The monomer–dimer gas on the edge-decorated cubic lattice with two types of bond

The infinite edge-decorated cubic lattice has sites A, B, C and D in each cell (r₁,r₂,r₃). With a bare letter meaning cell 0, the bonds of type 1 are the translates of A–C, A–C(0,0,−1), B–C, B–C(−1,0,0) and C–D; those of type 2 are the translates of C–D(0,−1,0). Dimers cover bonds, no two sharing a site, with activity 2z on type 1 and z on type 2, where z = 1/2. Bound the pressure p = lim (ln Z)/N per site.

Bounds are rounded outwards (lower ones down, upper ones up), and the gaps between them come from the printed numbers.

By Heilmann–Lieb the matching polynomial's roots are real, with squares x ≤ 4×10 = 40, as a path continues along bonds of total weight at most 10. So p is the mean of g(x) = ½ ln(1 + (1/2)x), whose derivatives alternate in sign. By Godsil, ⟨xᵏ⟩ counts closed walks of length 2k on the tree of self-avoiding paths, each outward step weighted by its activity over z.

From A or B, the paths of 1, 2, … steps weigh 4, 36, 64, 584, 1056, and the closed walks of 2, 4, … steps 4, 4² + 2×2×9 = 52, 4³ + 2×4×36 + 2×2×9² + 64 = 740, then 11156 and 174820.
From C, the paths of 1, 2, … steps weigh 11, 20, 182, 328, 2988, and the closed walks of 2, 4, … steps 11, 11² + 4×2×2 + 2×1 + 2 = 141, 11³ + 2×11×20 + 4×2×2² + 2×1² + 2² + 182 = 1991, then 29889 and 467291.
From D, the paths of 1, 2, … steps weigh 3, 28, 54, 488, 876, and the closed walks of 2, 4, … steps 3, 3² + 2×9 + 10 = 37, 3³ + 2×3×28 + 2×9² + 10² + 54 = 511, then 7577 and 117651.
With three rings of 8 bonds per cell, of total weight 384, the mean first departs from that on the tree of all non-reversing paths at k = 8: 2062165249/2 − 16×384/4 = 2062162177/2.

For k = 0, 1, …, the moments mₖ = ⟨xᵏ⟩ begin 1, 11/2, 141/2, 1991/2, 29889/2, 467291/2, 7517085/2, 123499079/2. The means of (40 − x)xᵏ begin 69/2, 299/2, 3649/2, 49751/2, 728269/2, 11174555/2.

A Gauss, Radau or Lobatto rule replaces the spectrum by a few weighted nodes with the same moments up to order K, fixing none, one or both ends of x's range as nodes. The others are the roots of a polynomial that is orthogonal under the weight which vanishes at those ends. The rule integrates a Hermite interpolant of g, whose remainder has one sign, so rules with a node at 0 give lower bounds and the others upper bounds.
K = 1: Lobatto gives (69/80) g(0) + (11/80) g(40), so p ≥ 0.209.
   Gauss gives g(11/2), so p ≤ 0.661.
K = 2: Radau gives (161/282) g(0) + (121/282) g(141/11), so p ≥ 0.429.
   Radau gives (207/214) g(13/3) + (7/214) g(40) ≈ 0.5575 + 0.0498, so p ≤ 0.608.
K = 3: Lobatto gives 0.55625 g(0) + 0.44071 g(3649/299) + 0.0030381 g(40) ≈ 0 + 0.4320 + 0.0046, so p ≥ 0.436.
   Gauss, from the roots of 161x² − 2431x + 2020, gives 0.6537 g(0.8825) + 0.3463 g(14.22) ≈ 0.1195 + 0.3624, so p ≤ 0.482.
K = 4: Radau, from the roots of 505x² − 12012x + 62567, gives 0.5131 g(0) + 0.2781 g(7.704) + 0.20876 g(16.082) ≈ 0 + 0.2196 + 0.2298, so p ≥ 0.449.
   Radau, from the roots of 40595x² − 585442x + 390087, gives 0.6329 g(0.7003) + 0.3663 g(13.72) + 0.0007657 g(40) ≈ 0.095 + 0.378 + 0.001, so p ≤ 0.474.
K = 5: Lobatto, from the roots of 43343x² − 1005862x + 5063655, gives 0.5105 g(0) + 0.26625 g(7.3829) + 0.223193 g(15.8242) + 6.202×10⁻⁵ g(40) ≈ 0 + 0.20578 + 0.24411 + 0.00009, so p ≥ 0.4499.
   Gauss, from the roots of 5837x³ − 149898x² + 890149x − 138744, gives 0.54416 g(0.16016) + 0.2811 g(8.964) + 0.17474 g(16.556) ≈ 0.02096 + 0.23914 + 0.19463, so p ≤ 0.4548.

Gaps are relative to the last row's midpoint, p ≈ 0.451, and K = 9 is skipped.
K | p ≥ | p ≤ | gap/p
6 | 0.4510 | 0.4538 | 0.62%
7 | 0.45109 | 0.45159 | 0.11%
8 | 0.45119 | 0.45149 | 0.067%
10 | 0.451209 | 0.451240 | 0.0069%
11 | 0.4512100 | 0.4512154 | 0.0012%
These rules and 11 exact moments took 0.4 s. The Mayer series begins 11/8 − 141/32 + 1991/96 − 29889/256 ≈ −99.05, with growing terms. At K = 8, knowing only x ≤ 80 gives p ≤ 0.45154, and having no ceiling p ≤ 0.45159, which multiply the gap by 1.2 and 1.3.

The covered share of the sites is ρ = ⟨zx/(1 + zx)⟩. Its derivatives in x alternate too, and the rules without the top node are Padé approximants. These are the first few.
ρ ≤ 11z/(2 + 11z) ≤ 0.7334
ρ ≥ 121z/(22 + 282z) ≥ 0.3711
ρ ≤ (1771z + 4040z²)/(322 + 4862z + 4040z²) ≤ 0.5038
ρ ≥ (5555z + 60927z²)/(1010 + 24024z + 125134z²) ≥ 0.4064
ρ ≤ (64207z + 825861z² + 277488z³)/(11674 + 299796z + 1780298z² + 277488z³) ≤ 0.4261
K = 11 gives 0.411290 ≤ ρ ≤ 0.411325. The Bethe approximation, which ignores rings, gives p ≈ 0.4512109, and that is not excluded by the bounds.